How much do the electrons of Sc¹⁷⁺ repel?

Sc¹⁷⁺ (beryllium-like scandium) has 4 electrons and a fixed nucleus, with H = Σᵢ(−½∇ᵢ² − 21/rᵢ) + W (continuum, nonrelativistic, atomic units), where W sums 1/rᵢⱼ over 6 pairs. Bound ⟨W⟩ and ⟨Σ1/rᵢ⟩ in an exact ground state, of energy E.

Bounds are rounded outwards (lower ones down, upper ones up). The gap and percentages come from the printed numbers.

The Hartree–Fock determinant 1s² 2s² ¹S gives E ≤ −519.0. So for any number t, a lower bound L on H + tW gives, in the ground state, t⟨W⟩ ≥ L − E ≥ L + 519.0. Smearing the 4 electrons to Gaussians of width s lowers their repulsion, and their difference from a screening charge (charges q shaped like exp(−r²/a²)) has a positive Coulomb energy. Dropping that square gives Onsager's inequality W ≥ Σᵢu(rᵢ) − D, with u(r) = maxₛ[Σq erf(r/√(a² + s²))/r − 1/(√(2π)s)] and D = ΣΣqq′/√(π(a² + a′²)). That leaves independent electrons, whose lowest levels we add up. At t = 0, (q, a) = (1.84, 0.083), (2.11, 0.3) gives D ≤ 36.27 (the unrounded sum of self-energies near 16.3, 5.92 and a cross term near 14.1). At a few radii, with one term for each Gaussian and the smeared electron's self-energy last, adding the terms as rounded:

r | best s | u(r) | screened charge 21 − ru
0.05 | 0.064 | 18.4 + 7.7 − 6.2 = 19.9 | 20.0
0.1 | 0.083 | 14.2 + 7.4 − 4.8 = 16.8 | 19.3
0.2 | 0.14 | 8.4 + 6.4 − 2.8 = 12.0 | 18.6
0.5 | 0.31 | 3.58 + 3.79 − 1.29 = 6.08 | 18.0

Lower bounds on the filled levels of −½∇² − 21/r + u are 1s² −202.01, 2s² −45.06, so E ≥ −494.14 − 36.27 ≥ −530.5. That gap, 11.5 or 2.2% of the upper bound's size, gets divided by t, so t can't be small, while a large t distorts the atom.

The ground state's kinetic energy is |E| (virial theorem), so rescaling it gives the sharper 2|E| − t⟨W⟩ ≤ 2√(|E||L|). As |E| − √(|E||L|) grows with |E| here, 519.0 may stand for |E|. The table shows both versions.

t | L | ⟨W⟩, plain | ⟨W⟩, rescaled
−1 | −551.3 | ≤ 32.3 | ≤ 31.9
−0.95 | −550.3 | ≤ 33.0 | ≤ 32.5
−0.7 | −545.0 | ≤ 37.2 | ≤ 36.7
−0.5 | −540.8 | ≤ 43.6 | ≤ 43.2
−0.2 | −534.6 | ≤ 78.0 | ≤ 77.5
1 | −510.4 | ≥ 8.6 | ≥ 8.6
2 | −491.2 | ≥ 13.9 | ≥ 14.0
3 | −473.0 | ≥ 15.3 | ≥ 15.6
5 | −439.5 | ≥ 15.9 | ≥ 16.5
7 | −411.5 | ≥ 15.3 | ≥ 16.2
10 | −383.8 | ≥ 13.5 | ≥ 14.5

At t = −1, the repulsion is gone, and L = −21²(2/2 + 2/8). Hence ⟨W⟩ ≤ 2(519.0 − √(519.0 × 551.3))/(−1) ≤ 31.9.

At t = 5, with u and D multiplied by 6, (q, a) = (1.9, 0.093), (2.02, 0.43) gives 6D ≤ 174.70 (the unrounded sum of self-energies near 92.9, 22.7 and a cross term near 59.1) and, per electron, the lower bounds 1s² −126.35, 2s² −6.01, so H + tW ≥ −264.72 − 174.70 ≥ −439.5. Hence ⟨W⟩ ≥ 2(519.0 − √(519.0 × 439.5))/5 ≥ 16.5.

So 16.5 ≤ ⟨W⟩ ≤ 31.9, around the determinant's 31.4. The width is 49% of that value and 1.3 times the energy gap, and rescaling removed 6.1% of the plain interval. The virial theorem also gives 21⟨Σ1/rᵢ⟩ = ⟨W⟩ + 2|E|, so ⟨Σ1/rᵢ⟩ is between (16.5 + 1038.0)/21 ≥ 50.21 and (31.9 + 1061.0)/21 ≤ 52.05. The determinant has 2 × 20.650 + 2 × 4.815 ≈ 50.93, subshell by subshell. The ratio of repulsion to nuclear attraction, ⟨W⟩/(⟨W⟩ + 2|E|), lies between 0.015 and 0.030.